A one-dimensional cluster A₄B₂ with contact forces

The real line holds four bosons A of mass 2 and two bosons B of mass 1. H = Σpᵢ²/2mᵢ + Σgᵢⱼδ(xᵢ − xⱼ) over 15 pairs (ħ = 1), where g(AA) = 0, g(AB) = −2 and g(BB) = 1. Is A₄B₂ stable, and where is the bottom E of its spectrum?

Decimal bounds, including those on the margin of stability, are rounded outwards (lower ones down, upper ones up). Percentages come from the printed bounds.

A pair of reduced mass μ has the cusp exp(−κ|x|), with κ = −μg: κ(AA) = 0 × 1 = 0, κ(AB) = 2 × 2/3 = 4/3 and κ(BB) = −1 × 1/2 = −1/2. So AB is bound at −½ × 4/3 × 2 = −4/3.

Hall–Post: the internal kinetic energy is the sum of the pairs' relative ones with weights (mᵢ + mⱼ)/10, and each weight divides that pair's energy. Dropping the BB repulsion leaves E ≥ −8 × (4/3)/(3/10) = −320/9 ≥ −35.5556.

Barta: E is at least the least Hψ/ψ of any positive ψ. The product ψ of the 15 cusps cancels every δ, and decays in each gap at the rate a = Σκ of the pairs spanning it. With vᵢ = −∂ᵢ ln ψ/mᵢ, the nine orderings up to reflection have
ordering | a | v | Hψ/ψ = −Σ½mv² | probability, rounded to sum to 1
AAAABB | 8/3, 16/3, 8, 32/3, 29/6 | −4/3, −4/3, −4/3, −4/3, 35/6, 29/6 | −1289/36 | 0.0341
AAABAB | 8/3, 16/3, 8, 29/6, 29/6 | −4/3, −4/3, −4/3, 19/6, 0, 29/6 | −793/36 | 0.0754
AAABBA | 8/3, 16/3, 8, 29/6, 8/3 | −4/3, −4/3, −4/3, 19/6, 13/6, 4/3 | −521/36 | 0.1366
AABAAB | 8/3, 16/3, 29/6, 29/6, 29/6 | −4/3, −4/3, 1/2, 0, 0, 29/6 | −553/36 | 0.1248
AABABA | 8/3, 16/3, 29/6, 29/6, 8/3 | −4/3, −4/3, 1/2, 0, 13/6, 4/3 | −281/36 | 0.2261
AABBAA | 8/3, 16/3, 29/6, 16/3, 8/3 | −4/3, −4/3, 1/2, −1/2, 4/3, 4/3 | −265/36 | 0.1025
ABAAAB | 8/3, 29/6, 29/6, 29/6, 29/6 | −4/3, −13/6, 0, 0, 0, 29/6 | −569/36 | 0.1377
ABAABA | 8/3, 29/6, 29/6, 29/6, 8/3 | −4/3, −13/6, 0, 0, 13/6, 4/3 | −33/4 | 0.1248
BAAAAB | 29/6, 29/6, 29/6, 29/6, 29/6 | −29/6, 0, 0, 0, 0, 29/6 | −841/36 | 0.0380
The least value, in AAAABB, proves E ≥ −1289/36 ≥ −35.8056. The probabilities go as 1/Πa, halved for AABBAA, ABAABA and BAAAAB with no separate mirror image, and averaging with their unrounded values gives E ≤ −13.3898.

The v need not be a gradient. Squaring ∂ᵢ + mᵢvᵢ proves E ≥ −max Σ½mv² whenever the separation speeds of two neighbours, before and after their exchange, add up to at least −2g: 0 for AA, 4 for AB and −2 for BB. The optimum rounds to this, with v reversed and negated in mirror images.
ordering | v | Σ½mv²
AAAABB | −0.87, −0.87, −0.87, −0.87, 3.97, 2.97 | 15.3185
AAABAB | −1.29, −1.29, −1.29, 1.84, 1, 3.92 | 15.3683
AAABBA | −1.41, −1.41, −1.41, 2.32, 1.32, 2.4 | 15.2867
AABAAB | −1.71, −1.71, −0.15, 0.72, 0.72, 4.11 | 15.3423
AABABA | −1.9, −1.9, 0.06, 0.33, 1.89, 2.5 | 15.36675
AABBAA | −1.94, −1.94, 0.5, −0.5, 1.94, 1.94 | 15.3044
ABAAAB | −2.14, −2.06, 0.38, 0.38, 0.38, 4.05 | 15.33585
ABAABA | −2.37, −2.04, 0, 0, 2.04, 2.37 | 15.3954
BAAAAB | −3.92, 0, 0, 0, 0, 3.92 | 15.3664
In ABAAAB, for instance, AB has 0.08 + 3.92 = 4 with BAAAAB, BA has 2.44 + 1.56 = 4 with AABAAB, AA has 2 × 0 = 0 and AB has 3.67 + 0.33 = 4 with ABAABA. Hence E ≥ −15.3954.

For an upper bound, let the rate in a gap depend freely on the two groups that it separates: a = 3.6 for A–A₃B₂, 4.2 for B–A₄B, 6.3 for A₂–A₂B₂, 5.5 for AB–A₃B, 8.8 for B₂–A₄, 8.1 for A₃–AB₂ and 6 for A₂B–A₂B.
ordering | probability | v | Σ½mv² | contacts Σga
AAAABB | 0.0657 | −1.8, −1.35, −0.9, −0.35, 4.6, 4.2 | 25.40 | −17.6 + 4.2 = −13.4
AAABAB | 0.1051 | −1.8, −1.35, −0.9, 2.6, 0.65, 4.2 | 18.50 | −16.2 − 11 − 8.4 = −35.6
AAABBA | 0.1226 | −1.8, −1.35, −0.9, 2.6, 1.9, 1.8 | 14.30 | −16.2 + 5.5 − 7.2 = −17.9
AABAAB | 0.1419 | −1.8, −1.35, 0.3, 0.25, 0.65, 4.2 | 14.41 | −12.6 − 12 − 8.4 = −33
AABABA | 0.1655 | −1.8, −1.35, 0.3, 0.25, 1.9, 1.8 | 10.22 | −12.6 − 12 − 11 − 7.2 = −42.8
AABBAA | 0.0723 | −1.8, −1.35, 0.3, −0.3, 1.35, 1.8 | 10.22 | −12.6 + 6 − 12.6 = −19.2
ABAAAB | 0.1625 | −1.8, −1.9, −0.25, 0.25, 0.65, 4.2 | 14.41 | −7.2 − 11 − 8.4 = −26.6
ABAABA | 0.0948 | −1.8, −1.9, −0.25, 0.25, 1.9, 1.8 | 10.22 | −7.2 − 11 − 11 − 7.2 = −36.4
BAAAAB | 0.0696 | −4.2, −0.65, −0.25, 0.25, 0.65, 4.2 | 18.61 | −8.4 − 8.4 = −16.8
The unrounded entries give E ≤ −14.4682, and sums of 3, 8 and 24 such functions, which lack in–out correlation between identical particles, give −14.5115, −14.5960 and −14.6339 (0.83 s).

Against E ≤ −14.6339, relative gaps are 143% for Hall–Post, 145% for Barta and 4.8% for the unrounded v, whose bound is −15.3427 (20 ms). Dropping the BB repulsion lowers that to −16.893. Uncertified, the optimum's multipliers (and the trial state) give probability 0.161 (0.164) to ABAAAB, 0.122 (0.156) to AABABA and 0.149 (0.143) to AABAAB, the trial state's three likeliest orderings, while ⟨δ⟩ is 1.42 (1.57) for AA, 2.01 (1.91) for AB and 1.40 (1.38) for BB.

The same bound on the fragments gives thresholds of at least −10.2809 for A + A₃B₂, at least −7.1112 for B + A₄B, at least −6.3374 for AB + A₃B, at least −6.1116 for A₂B + A₂B, at least −5.8305 for A₂ + A₂B₂, at least −2.2500 for A₃ + AB₂ and 0 for B₂ + A₄. So A₄B₂ is stable, by at least 4.3530, or about 30% of |E|.